Two-electron density-matrix bounds for the methaniminyl radical (H₂CN), (11e, 10o)

The model geometry is planar C2v, with these bond lengths in Å: C–N 1.24; each C–H 1.11. Angle: H1–C–H2 117°. H is the Coulomb Hamiltonian of 11 electrons in the 10 natural orbitals of a ²B₂ CASSCF/cc-pVDZ solution, with 2 inner orbitals (2 a₁) kept full. This finite model is defined by its integrals in double precision, and its lower bounds say nothing about the continuum.

Orbitals (C2v labels; main atomic weights):
1 (a₁): on N; N 2s 80%, N 2p 11%
2 (a₁): σ(C–N, C–H); C 2s 42%, N 2p 39%
3 (a₁): σ(C–N, C–H); C 2p 45%, H 1s 25%
4 (b₂): σ(C–H); C 2p 55%, H 1s 38%
5 (b₁): π(C–N); N 2p 53%, C 2p 47%
6 (b₂): on N; N 2p 86%, H 1s 13%
7 (b₁): π*(C–N); C 2p 52%, N 2p 47%
8 (a₁): σ*(C–N, C–H); C 2s 48%, H 1s 34%
9 (b₂): σ*(C–H); H 1s 48%, C 2p 44%
10 (a₁): σ*(C–N); C 2p 45%, H 1s 20%, N 2p 16%

The determinant Φ with occupations |2222210000⟩ and unpaired spins up lies at −93.4256 hartree. E is H's lowest doublet eigenvalue, in millihartree (mEh) from there, and −E will be called the correlation energy. How closely does each positivity condition bound E, and what does it forbid?

Energy bounds are rounded outwards (lower ones down, upper ones up). The gaps and percentages that follow come from the printed numbers, and are rounded down where marked ≥.

⟨H⟩ is linear in the one- and two-electron density matrices (the moments), so its minimum under conditions that every state obeys is a lower bound, here certified in interval arithmetic. The minimizing moments are called the optimum. With annihilators a, occupations n = a†a and their total N, ⟨B†B⟩ ≥ 0 for any linear combination B of monomials aa (D), a†a† (Q) or a†a (G). For aaa (T1) or a†aa (T2), the three-electron terms cancel in ⟨B†B + BB†⟩ ≥ 0. With S_z = S = 1/2, the sum rules are ⟨X(N↑ − 6)⟩ = ⟨X(N↓ − 5)⟩ = ⟨XS₊⟩ = 0 for X = 1 or a†a. They fix 15 ↑↑, 30 ↑↓ and 10 ↓↓ electron pairs, and 6, 20 and 10 hole pairs. The 2,144 distinct moments fill blocks of these sizes.
operators | A₁ | A₂ | B₁ | B₂
D, Q, ΔS_z = 0 | 38 | 12 | 20 | 30
D, Q, ΔS_z = ±1 | 14 | 6 | 10 | 15
G, ΔS_z = 0 | 76 | 24 | 40 | 60
G, ΔS_z = ±1 | 38 | 12 | 20 | 30
T1, ΔS_z = ±1/2 | 135 | 90 | 96 | 129
T1, ΔS_z = ±3/2 | 30 | 30 | 26 | 34
T2, ΔS_z = ±1/2 | 455 | 270 | 308 | 417
T2, ΔS_z = ±3/2 | 135 | 90 | 96 | 129

H couples Φ by V = 164 mEh to a function with occupations |2222012000⟩ that lies Δ = 781 above it, so those two alone reach about Δ/2 − √(V² + Δ²/4) = −33. Full CI (7,028 ²B₂ functions) gives a state Ψ with the leading weights |2222210000⟩ 0.918, |2222012000⟩ 0.025, |2222111000⟩ 0.0072, |2212111001⟩ 0.0046, |2122111100⟩ 0.0044, |2220210020⟩ 0.0029 and occupations 1.995, 1.982, 1.976, 1.972, 1.922, 1.002, 0.082, 0.025, 0.024, 0.020. Ψ proves E ≤ −128.317 and is numerically exact, so a lower bound's gap to that is its own slack. Among cheaper upper bounds, CISD (198 functions) gives −120.0, CISDT (1,027 functions) gives −122.7 and CISDTQ (2,994 functions) gives −128.10, with excitations counted by orbital occupations.

In the ladder, Pauli caps each spin orbital at one electron. An eigenvalue is the least value of a condition's mean square over B with coefficients of norm 1, and the last column has those below −10⁻⁵ of the next two conditions, at each optimum.
conditions | E ≥ | gap | gap over −E | seconds | eigenvalues
D | −9948 | 9819.683 | 7653% | 3.8 | Q −4.2, G −24
D+Pauli | −7297 | 7168.683 | 5587% | 2.9 | Q −1.0, G −7.0
DQ | −1345 | 1216.683 | 948% | 2.6 | G −2.4, T1 −0.46
DG | −174.8 | 46.483 | 36% | 3.4 | Q −0.047, T1 −0.044
DQG | −158.5 | 30.183 | 24% | 4.2 | T1 −0.0092, T2 −0.016
DQG+T1 | −140.33 | 12.013 | 9.4% | 6.8 | T2 −0.0051
DQG+T2 | −129.118 | 0.801 | 0.62% | 59 | –
DQG+T1+T2 | −129.118 | 0.801 | 0.62% | 66 | –

D alone lets orbital 1 [on N] hold 4.17 electrons, and Pauli closes 27% of the D gap.

The D+Pauli optimum violates Q, for example on orbital 1 [on N]. For B = a†₁↑a†₁↓, B†B = (1−n₁↑)(1−n₁↓) = 1 − n₁↑ − n₁↓ + n₁↑n₁↓ has the mean 0.002 in Ψ, but −0.845 in that optimum. In all, Q closes 83% of the D+Pauli gap. Imposing this inequality alone gives E ≥ −7135, or 2.7% of the gain from Q.

The DQ optimum violates G, for example on orbitals 5 [π(C–N)] and 7 [π*(C–N)]. Take B₁ = a†₇↑a₅↓ and B₂ = a†₅↑a₇↓.
rounded mean of | Ψ | DQ
B₁†B₁ = n₅↓(1−n₇↑) = n₅↓ − n₅↓n₇↑ | 0.948 | 0.113
B₂†B₂ = (1−n₅↑)n₇↓ = n₇↓ − n₅↑n₇↓ | 0.027 | −0.038
B₁†B₂ = a†₅↓a₇↑a†₅↑a₇↓ = −a†₅↑a†₅↓a₇↓a₇↑ | 0.157 | 0.587
The last column's −0.038 for B₂ is already impossible, and the cross term makes it worse. For B = B₁ − B₂, ⟨B†B⟩ = 0.113 − 0.038 − 2×0.587 = −1.099, against 0.661 in Ψ. In all, G closes 98% of the DQ gap. Imposing this 2×2 block alone gives E ≥ −1339, or 0.5% of the gain from G. All of G on these 2 orbitals gives E ≥ −1329, or 1.3% of that gain.

The DG optimum violates Q, for example on orbitals 1 [on N], 5 [π(C–N)] and 7 [π*(C–N)]. Take B₁ = a†₇↑a†₇↓, B₂ = a†₅↑a†₅↓ and B₃ = a†₁↑a†₁↓.
rounded mean of | Ψ | DG
B₁†B₁ = (1−n₇↑)(1−n₇↓) = 1 − n₇↑ − n₇↓ + n₇↑n₇↓ | 0.947 | 0.926
B₂†B₂ = (1−n₅↑)(1−n₅↓) = 1 − n₅↑ − n₅↓ + n₅↑n₅↓ | 0.027 | 0.029
B₃†B₃ = (1−n₁↑)(1−n₁↓) = 1 − n₁↑ − n₁↓ + n₁↑n₁↓ | 0.002 | 0.007
B₁†B₂ = a₇↓a₇↑a†₅↑a†₅↓ = a†₅↑a†₅↓a₇↓a₇↑ | −0.157 | −0.165
B₁†B₃ = a₇↓a₇↑a†₁↑a†₁↓ = a†₁↑a†₁↓a₇↓a₇↑ | −0.032 | −0.095
B₂†B₃ = a₅↓a₅↑a†₁↑a†₁↓ = a†₁↑a†₁↓a₅↓a₅↑ | 0.006 | −0.001
For B = B₁ + 3B₂ + 3B₃, the last column gives ⟨B†B⟩ = 0.926 + 9×0.029 + 9×0.007 − 6×0.165 − 6×0.095 − 18×0.001 = −0.328, against 0.182 in Ψ. In all, Q closes 35% of the DG gap. Imposing this 3×3 block alone gives E ≥ −172.8, or 12% of the gain from Q. All of Q on these 3 orbitals gives E ≥ −171.4, or 21% of that gain.

The DQG optimum violates T1, for example on orbitals 2 [σ(C–N, C–H)], 5 [π(C–N)] and 7 [π*(C–N)]. For B = a₇↓a₅↓a₂↓ (braces are anticommutators), {B†, B} = n₂↓n₅↓n₇↓ + (1−n₂↓)(1−n₅↓)(1−n₇↓) = 1 − n₂↓ − n₅↓ − n₇↓ + n₂↓n₅↓ + n₂↓n₇↓ + n₅↓n₇↓ has the mean 0.002 in Ψ, but −0.003 in that optimum. In all, T1 closes 60% of the DQG gap. Imposing this inequality alone gains next to nothing. All of T1 on these 3 orbitals gains next to nothing.

The DQG optimum violates T2, for example on orbitals 4 [σ(C–H)], 7 [π*(C–N)] and 8 [σ*(C–N, C–H)]. For B = a†₇↓a₈↑a₄↓, {B†, B} = n₄↓(1−n₇↓)n₈↑ + (1−n₄↓)n₇↓(1−n₈↑) = n₇↓ − n₄↓n₇↓ + n₄↓n₈↑ − n₇↓n₈↑ has the mean 0.0087 in Ψ, but −0.0017 in that optimum. In all, T2 closes 97% of the DQG gap. Imposing this inequality alone gains next to nothing. All of T2 on these 3 orbitals gains next to nothing.

The DQG+T1 optimum violates T2, for example on orbitals 1 [on N], 2, 3 [σ(C–N, C–H)] and 6 [on N]. Take B₁ = a†₃↓a₆↑a₁↑, B₂ = a†₁↓a₆↑a₂↑ and B₃ = a†₁↓a₆↑a₁↑.
rounded mean of | Ψ | DQG+T1
{B₁†, B₁} = n₁↑(1−n₃↓)n₆↑ + (1−n₁↑)n₃↓(1−n₆↑) = n₃↓ − n₁↑n₃↓ + n₁↑n₆↑ − n₃↓n₆↑ | 0.01122 | 0.01222
{B₂†, B₂} = (1−n₁↓)n₂↑n₆↑ + n₁↓(1−n₂↑)(1−n₆↑) | 0.00237 | 0.00414
{B₃†, B₃} = n₁↑(1−n₁↓)n₆↑ + (1−n₁↑)n₁↓(1−n₆↑) | 0.00084 | 0.00023
{B₁†, B₂} = −[n₆↑ + (1−n₆↑)]a†₁↑a†₁↓a₃↓a₂↑ = −a†₁↑a†₁↓a₃↓a₂↑ | 0.00008 | −0.00061
{B₁†, B₃} = −[n₁↑n₆↑ − (1−n₁↑)(1−n₆↑)]a†₁↓a₃↓ = (1 − n₁↑ − n₆↑)a†₁↓a₃↓ | 0.00000 | 0.00145
{B₂†, B₃} = [(1−n₁↓)n₆↑ − n₁↓(1−n₆↑)]a†₂↑a₁↑ = −(n₁↓ − n₆↑)a†₂↑a₁↑ | 0.00056 | 0.00106
For B = B₁ + B₂ − 5B₃, the last column gives ⟨B†B + BB†⟩ = 0.01222 + 0.00414 + 25×0.00023 − 2×0.00061 − 10×0.00145 − 10×0.00106 = −0.00421, against 0.02915 in Ψ. In all, T2 closes 93% of the DQG+T1 gap. Imposing this 3×3 block alone gains next to nothing. All of T2 on these 4 orbitals gains next to nothing.

The optima's moments, here and above, are uncertified. In this selection, n with no arrow counts both spins, and S is an orbital's spin.
rounded mean of | Ψ | DQG+T1+T2 | DQG+T1 | DQG | DQ
n₁ | 1.995 | 1.994 | 1.990 | 1.987 | 1.239
n₂ | 1.982 | 1.982 | 1.979 | 1.972 | 1.491
n₃ | 1.976 | 1.975 | 1.970 | 1.970 | 1.414
n₄ | 1.972 | 1.972 | 1.968 | 1.967 | 1.448
n₅ | 1.922 | 1.921 | 1.912 | 1.905 | 1.291
n₆ | 1.002 | 1.003 | 1.010 | 1.008 | 1.113
n₇ | 0.082 | 0.083 | 0.094 | 0.103 | 0.920
n₈ | 0.025 | 0.025 | 0.029 | 0.031 | 0.771
n₉ | 0.024 | 0.024 | 0.026 | 0.030 | 0.670
n₁₀ | 0.020 | 0.021 | 0.022 | 0.027 | 0.642
a†₇↑a†₇↓a₅↓a₅↑ | −0.157 | −0.157 | −0.158 | −0.155 | −0.587
a†₉↑a†₉↓a₄↓a₄↑ | −0.056 | −0.056 | −0.061 | −0.065 | −0.144
a†₁₀↑a†₁₀↓a₃↓a₃↑ | −0.044 | −0.044 | −0.050 | −0.057 | −0.137
S₅·S₇ | −0.007 | −0.007 | −0.007 | −0.008 | 0.531
S₃·S₁₀ | −0.004 | −0.004 | −0.004 | −0.005 | −0.005

So −129.118 ≤ E ≤ −128.317. CISD provably holds at least 120.0/158.5 ≥ 75.7% of the correlation energy by DQG, and 120.0/129.118 ≥ 92.9% by DQG+T1+T2.